A ring of 25 squares around 1/4 of a flux quantum

· · · A · · ·
· B C D E · ·
· F G H I J K
L M N ○ O P ·
Q R S T U · ·
· · · V W · ·
· · · X Y · ·

A flux f = 1/4 threads the hole ○, and the lettered unit squares are field-free, with Neumann walls. Bound the lowest eigenvalue λ₁ of the continuum magnetic Laplacian.

Bounds, including those on the difference between two levels, are rounded outwards (lower ones down, upper ones up). Gaps and that difference come from the printed bounds.

For an upper bound, let ψ have constant modulus, and let its phase change only across the strips from the hole to the outside: OP of length 2; ADH, LMN and TVX of length 3. They add like resistors, to Σ1/length = 3/2, so λ₁ ≤ (π/2)²/(25×3/2) ≤ 0.0658.

From below, split ψ into its means on the squares and a remainder, which costs at least π². That gives 1/λ₁ ≤ 1/a + 1/π², where a is the lowest level of the squares' graph Laplacian, with the phase π/2 on ST. Less 0.016, that matrix has these Gaussian pivots:

square | neighbours | diagonal | pivot
A | D | 0.984 | 0.984
B | C F | 1.984 | 1.984
C | B D G | 2.984 | 2.480
D | A C E H | 3.984 | 2.565
E | D I | 1.984 | 1.594
F | B G M | 2.984 | 2.357
G | C F H N | 3.984 | 2.846
H | D G I | 2.984 | 1.948
I | E H J O | 3.984 | 2.481
J | I K P | 2.984 | 2.581
K | J | 0.984 | 0.597
L | M Q | 1.984 | 1.984
M | F L N R | 3.984 | 2.894
N | G M S | 2.984 | 1.906
O | I P U | 2.984 | 2.447
P | J O | 1.984 | 0.675
Q | L R | 1.984 | 1.362
R | M Q S | 2.984 | 1.399
S | N R T | 2.984 | 1.078
T | S U V | 2.984 | 2.057
U | O T W | 2.984 | 1.544
V | T W X | 2.984 | 2.333
W | U V Y | 2.984 | 1.592
X | V Y | 1.984 | 1.355
Y | W X | 1.984 | 0.0021

All 25 are positive, so a > 0.016 and λ₁ ≥ 0.0159. On Crouzeix–Raviart triangles of diameter h:

h | edges | Liu's bound | linear Ritz | gap/Ritz | time
1 | 166 | 0.0175 | 0.0234 | 25% | 50 ms
1/2 | 632 | 0.0191 | 0.0216 | 12% | 70 ms
1/4 | 2464 | 0.01983 | 0.02078 | 4.6% | 0.1 s
1/8 | 9728 | 0.02011 | 0.02049 | 1.9% | 0.6 s

Given Liu's bound on a higher level, Lehmann–Goerisch with quartic elements encloses two.

f | graph bound | given | λ₁ | λ₂ | strips' bound
1/12 | 0.00181 | λ₃ ≥ 0.266 | 0.002308 to 0.002309 | 0.2058 to 0.2060 | π²/1350 ≤ 0.00732
1/6 | 0.00723 | λ₃ ≥ 0.283 | 0.009156 to 0.009157 | 0.1822 to 0.1823 | 2π²/675 ≤ 0.0293
1/4 | 0.0159 | λ₃ ≥ 0.299 | 0.02029 to 0.02031 | 0.1561 to 0.1562 | π²/150 ≤ 0.0658
1/3 | 0.0278 | λ₃ ≥ 0.311 | 0.03527 to 0.03528 | 0.1297 to 0.1298 | 8π²/675 ≤ 0.117
5/12 | 0.0417 | λ₃ ≥ 0.319 | 0.05301 to 0.05303 | 0.1049 to 0.1050 | π²/54 ≤ 0.183
1/2 | 0.0516 | λ₃ ≥ 0.322 | 0.06622 to 0.06624 | 0.08940 to 0.08942 | 2π²/75 ≤ 0.264

At f = 1/2 they avoid crossing by 0.0231 to 0.0232, and the lower quartic state has these probabilities, in percent and uncertified:

  ·   ·   · 6.8   ·   ·   ·
  · 7.3 6.9 6.1 5.1   ·   ·
  · 6.9 6.3 5.1 3.6 3.1 3.2
6.9 6.2 5.1   ○ 1.3 2.0   ·
6.7 5.6 3.4 0.8 0.1   ·   ·
  ·   ·   · 0.5 0.2   ·   ·
  ·   ·   · 0.4 0.4   ·   ·